The order of the low levels of BeHe₂⁶⁺ (line, R = 1.5 bohr)

Two electrons move in the continuum around fixed nuclei: Be, He(1) and He(2) lie on a line in that order, with spacing R, where R = 1.5. In atomic units Ĥ = h₁ + h₂ + 1/r₁₂, with h = −∇²/2 − 4/r_Be − 2/r_He(1) − 2/r_He(2). Energies omit the nuclear repulsion, 4/1.5 + 8/1.5 + 8/3 ≈ 10.667. The point group is C∞v, of whose rotations about the z axis only multiples of 45° are used to sort the states. Levels are numbered 1¹Σ⁺, 2¹Σ⁺, … in each sector. How much of their order can be proved?

Bounds are rounded outwards (lower ones down, upper ones up). Gaps come from the printed numbers.

The states of h below −1.48 are counted by the eigenvalues above 1 of its Birman–Schwinger kernel. Expanding that in 1950 Sturmians, with a bound on the rest, shows that eigenvalue number 30 is at most 0.982, so there are only 29: 11×σ + 5×π + 3×δ + φ. Gaussian orbitals |i⟩ approximate those, and 3×π + 6×σ + δ more allow for correlation. Bounds on their residuals prove h ≥ Σ eᵢ|i⟩⟨i| − 1.48(1 − P), where P projects on all 43. These are the main ones used below, with their radius about the centre of charge, their mean inverse distance from each kind of centre (which shows where they sit) and their e:

orbital | √⟨r²⟩ | ⟨1/r_Be⟩ | ⟨1/r_He(1)⟩ | ⟨1/r_He(2)⟩ | e
1σ | 1.19 | 3.99 | 0.68 | 0.34 | −10.028
2σ | 0.886 | 0.75 | 2.08 | 0.70 | −5.966
3σ | 1.81 | 0.49 | 0.81 | 1.87 | −4.609
1π | 1.45 | 0.98 | 0.72 | 0.39 | −3.953
4σ | 1.9 | 1.03 | 0.64 | 0.36 | −3.468
5σ | 1.7 | 1.00 | 0.96 | 0.64 | −3.399
2π | 1.8 | 0.63 | 0.73 | 0.58 | −3.053
6σ | 2.1 | 0.54 | 0.69 | 0.63 | −2.688

Without repulsion a configuration has its bare energy, the sum of its e. A state with an electron outside P is only known to lie above −10.028 − 1.48 = −11.508, a ceiling on every bound from these orbitals. Bazley's projection restores part of the repulsion: by Cauchy–Schwarz, 1/r₁₂ is at least the operator that is (Q r₁₂ Q)⁻¹ on a set Q of configurations and 0 elsewhere, so that replacement lowers every level. Here Q holds all 1849 products, and the true Ĥ in the same space gives upper bounds (19 s). Each gap is relative to the level's distance below the one-electron ion at −10.013.

level | leading configuration (uncertified) | its bare energy | lower | upper | gap
1¹Σ⁺ | (1σ)² 97% | −10.028 − 10.028 = −20.056 | −17.933 | −17.688 | 3.2%
1³Σ⁺ | 1σ 2σ 98% | −10.028 − 5.966 = −15.994 | −15.331 | −15.299 | 0.61%
2¹Σ⁺ | 1σ 2σ 96% | −10.028 − 5.966 = −15.994 | −15.287 | −15.244 | 0.82%
2³Σ⁺ | 1σ 3σ 97% | −10.028 − 4.609 = −14.637 | −14.200 | −14.172 | 0.67%
3¹Σ⁺ | 1σ 3σ 94% | −10.028 − 4.609 = −14.637 | −14.178 | −14.143 | 0.85%
1³Π | 1σ 1π 92% | −10.028 − 3.953 = −13.981 | −13.177 | −13.150 | 0.86%
1¹Π | 1σ 1π 86% | −10.028 − 3.953 = −13.981 | −13.130 | −13.094 | 1.2%
3³Σ⁺ | 1σ 4σ 91% | −10.028 − 3.468 = −13.496 | −12.778 | −12.747 | 1.1%
4¹Σ⁺ | 1σ 4σ 82% | −10.028 − 3.468 = −13.496 | −12.696 | −12.632 | 2.4%
4³Σ⁺ | 1σ 5σ 90% | −10.028 − 3.399 = −13.427 | −12.591 | −12.551 | 1.6%
2³Π | 1σ 2π 88% | −10.028 − 3.053 = −13.081 | −12.511 | −12.480 | 1.3%
5¹Σ⁺ | 1σ 5σ 87% | −10.028 − 3.399 = −13.427 | −12.506 | −12.439 | 2.8%
2¹Π | 1σ 2π 81% | −10.028 − 3.053 = −13.081 | −12.475 | −12.431 | 1.8%
5³Σ⁺ | 1σ 6σ 94% | −10.028 − 2.688 = −12.716 | −12.247 | −12.218 | 1.3%

The same calculation puts every other level at −12.211 or above, so exactly 5·1 + 2·2 + 5·3 + 2·6 = 36 states lie lower, counting each level's spin and spatial degeneracy. The proved order is 1¹Σ⁺ < 1³Σ⁺ < 2¹Σ⁺ < {2³Σ⁺, 3¹Σ⁺} < 1³Π < 1¹Π < 3³Σ⁺ < 4¹Σ⁺ < 4³Σ⁺ < {2³Π, 5¹Σ⁺, 2¹Π} < 5³Σ⁺, with chains of overlapping enclosures in braces. Within braces, 2³Π lies below 2¹Π.

Separate Temple–Lehmann bounds with correlated Gaussians narrow 1¹Σ⁺ to [−17.7022340, −17.7021764], 1³Σ⁺ to [−15.300853, −15.300636] and 1³Π to [−13.15440, −13.15306].

Where one configuration makes up at least half of both a triplet and a singlet of the same symmetry, the best of these enclosures test Hund's rule. The means are those of the pure configuration in each spin:

configuration | levels | ⟨r₁₂⟩ | ⟨1/r₁₂⟩ | singlet − triplet | lower level
1σ 2σ | 1³Σ⁺, 2¹Σ⁺ | 1.63, 1.60 | 0.693, 0.762 | [0.013636, 0.056853] | triplet
1σ 3σ | 2³Σ⁺, 3¹Σ⁺ | 2.68, 2.66 | 0.450, 0.488 | [−0.006, 0.057] | undecided
1σ 1π | 1³Π, 1¹Π | 1.35, 1.29 | 0.894, 1.02 | [0.02306, 0.06040] | triplet
1σ 4σ | 3³Σ⁺, 4¹Σ⁺ | 1.52, 1.50 | 0.781, 0.952 | [0.051, 0.146] | triplet
1σ 5σ | 4³Σ⁺, 5¹Σ⁺ | 1.54, 1.48 | 0.879, 1.04 | [0.045, 0.152] | triplet
1σ 2π | 2³Π, 2¹Π | 2.13, 2.11 | 0.591, 0.640 | [0.005, 0.080] | triplet